16 spin-polarized electrons on Haldane's sphere at 2l = 20 with softened Coulomb repulsion

N = 16 spin-polarized electrons share the 21 orbitals of one Landau level on a sphere, a finite shell with l = 10. That is the value 2l = (5/4) N of the conjugate Laughlin ν = 4/5 state. With n_m the number of pairs of angular momentum 2l − m (m odd), and Haldane's pseudopotentials V_m as coefficients,
H = 0.3223 n₁ + 0.2532 n₃ + 0.2172 n₅ + 0.1953 n₇ + 0.1809 n₉ + 0.1709 n₁₁ + 0.1639 n₁₃ + 0.1591 n₁₅ + 0.156 n₁₇ + 0.1544 n₁₉.
These are the rounded values for 1/√(r² + 4) (in units of e²/εℓ) in the n = 0 Landau level, with r the chord in magnetic lengths ℓ and radius √10. There is no neutralizing background. Bound the ground-state energy E.

Bounds are rounded outwards (lower ones down, upper ones up), and the certificate's constant down. Gaps come from the printed numbers.

The 10 numbers n_m ≥ 0 sum to 120. Spread evenly over the pair states they give 26.6341, the mean energy of all 20,349 states. The occupations 011111111000111111110 of the L_z orbitals give E ≤ 26.4341. An unrestricted determinant (0.1 s) gives E ≤ 26.3928. The best vector in 649 occupation states (0.1 s) gives E ≤ 26.3555. Gaps to the best upper bound are given as shares of the 0.2786 gained below that mean.

Minimizing ⟨H⟩ over mean n_m, under conditions that every state obeys, bounds E from below. The rank-k density multipole has the square G_k = 16 + 2 Σ R_k(m) n_m ≥ 0, where the 6j symbol in R_k(m) = 21(−1)^m{10 10 20−m; 10 10 k} makes it a polynomial in x = (20 − m)(21 − m)/220 − 1: R₁ = x, R₂ = (660 x² + 3 x − 220)/437. The five holes form h_m = n_m − (11/21) w_m ≥ 0 pairs in a channel of w_m states, so n₁ ≥ 143/7, n₃ ≥ 55/3, n₅ ≥ 341/21 and so on.
With G₁ alone, the minimum 24.4932 has n₅ ≈ 48.28 and n₇ ≈ 71.72, where R₁ ≈ 0.091, −0.173 and G₁ = 0. Dually, with rounded multipliers, every V_m ≥ 0.2096 + 0.0831 R₁, and Σ R_k n_m ≥ −8, so E ≥ 120·0.2096 − 8·0.0831 ≥ 24.4872.
With G₁ and G₂ alone, the minimum 25.7163 has n₃ ≈ 40.36, n₅ ≈ 50.97 and n₁₉ ≈ 28.67, where R₂ ≈ −0.270, −0.490, 0.973 and G₁ = G₂ = 0. Dually, again with rounded multipliers, every V_m ≥ 0.2228 + 0.0982 R₁ + 0.0297 R₂, so E ≥ 120·0.2228 − 8·0.1279 ≥ 25.7128.
With G₁, …, G₃ alone, the minimum 26.1576 has n₁ ≈ 7.44, n₃ ≈ 55.98, n₁₁ ≈ 44.50 and n₁₃ ≈ 12.08, where R₃ ≈ −0.113, −0.449, 0.379, 0.092 and G₁ = G₂ = G₃ = 0.
With G₁, …, G₄ alone, the minimum 26.2531 has n₁ ≈ 13.44, n₃ ≈ 41.86, n₉ ≈ 45.38, n₁₁ ≈ 7.90 and n₁₉ ≈ 11.42, where R₄ ≈ −0.383, −0.134, −0.098, −0.402, 0.909 and G₁ = G₂ = G₃ = G₄ = 0.
Each row gives the bound, and the multipole that its minimum violates most, both from unrounded n_m.
conditions | E ≥ | gap | worst multipole | time
G_k, k ≤ 1 | 24.4932 | 668% | G₂ = −97 | <1 ms
G_k, k ≤ 2 | 25.7163 | 229% | G₃ = −90 | <1 ms
G_k, k ≤ 3 | 26.1576 | 71% | G₄ = −50 | <1 ms
G_k, k ≤ 4 | 26.2531 | 37% | G₁₁ = −28 | 1 ms
G_k, k ≤ 5 | 26.2618 | 34% | G₈ = −31 | 2 ms
G_k, k ≤ 6 | 26.2618 | 34% | G₈ = −31 | 2 ms
G_k, k ≤ 8 | 26.2620 | 34% | G₁₀ = −36 | 3 ms
G_k, k ≤ 10 | 26.2671 | 32% | G₁₁ = −12 | 3 ms
G_k, k ≤ 12 | 26.2731 | 30% | all ≥ 0 | 4 ms
all G_k, holes | 26.3441 | 4.1% | all ≥ 0 | 9 ms
Onsager's choice, subtracting the potential's own multipole expansion, gives 26.2411 (gap 41%).

A rounded certificate for the full linear program subtracts
0.042037 G₁ + 0.009886 G₂ + 0.00036 G₅ + 0.036456 h₁ + 0.006388 h₃ + 0.000874 h₉ + 0.00101 h₁₁ + 0.000631 h₁₃ + 0.000222 h₁₅
from H, leaving the constant 0.0521478 and pair energies ≥ 0.2190987. So E ≥ 120·0.2190987 + 0.0521478 ≥ 26.3439. The best trial state's excess of 0.0116 over that sits, by unrounded values, in G₂ (62%), G₅ (16%), h₉ (9%) and h₁₁ (7%), with the other 6% in smaller terms. The unrounded certificate, which isn't printed, proves the stronger 26.3441.

For cubic O, O†O + OO† has no three-body part, so it constrains the n_m too. Its positivity for O = a†a†a† (T1: 25 blocks up to 4×4, 50 ms) leaves the bound as it is. Adding O = a†a†a (T2: 29 blocks up to 10×10, 0.1 s) gives 26.3512 (gap 1.5%). In all, 26.3512 ≤ E ≤ 26.3555, with the lower bound from the run with T2, whose own certificate isn't printed.

The mean n_m at each optimum, and the structure factor from all the unrounded n_m (uncertified):
m | x | spread evenly | linear program | + T1, T2 | best trial
1 | 0.73 | 22.29 | 20.43 | 20.43 | 20.43
3 | 0.39 | 20.00 | 18.33 | 18.33 | 18.35
5 | 0.09 | 17.71 | 18.02 | 19.70 | 20.23
7 | −0.17 | 15.43 | 20.83 | 17.23 | 16.38
9 | −0.40 | 13.14 | 12.05 | 13.33 | 13.25
11 | −0.59 | 10.86 | 9.95 | 10.47 | 10.70
13 | −0.75 | 8.57 | 7.86 | 8.23 | 8.40
15 | −0.86 | 6.29 | 5.76 | 6.22 | 6.28
17 | −0.95 | 4.00 | 4.09 | 4.18 | 4.15
19 | −0.99 | 1.71 | 2.69 | 1.87 | 1.82
G_k/16 for k = 1, …, 12, linear program: 0, 0, 0.31, 0.78, 0, 0.22, 0.38, 0.53, 0.11, 0.26, 0.42, 0.46.
+ T1, T2: 0.00, 0.02, 0.34, 0.58, 0.24, 0.20, 0.29, 0.36, 0.36, 0.34, 0.30, 0.24.
Best trial: 0.00, 0.04, 0.32, 0.55, 0.31, 0.20, 0.24, 0.36, 0.41, 0.36, 0.27, 0.20.

Adding ⟨H⟩ ≤ 26.3555 and extremizing each quantity proves that every ground state has 20.42 ≤ ⟨n₁⟩ ≤ 20.54, 18.33 ≤ ⟨n₃⟩ ≤ 18.91, 6.14 ≤ ⟨G₄⟩ ≤ 11.86 and G₁ ≤ 0.105. As L(L + 1) = 110 G₁, its angular momentum is L ≤ 2, out of a possible 40.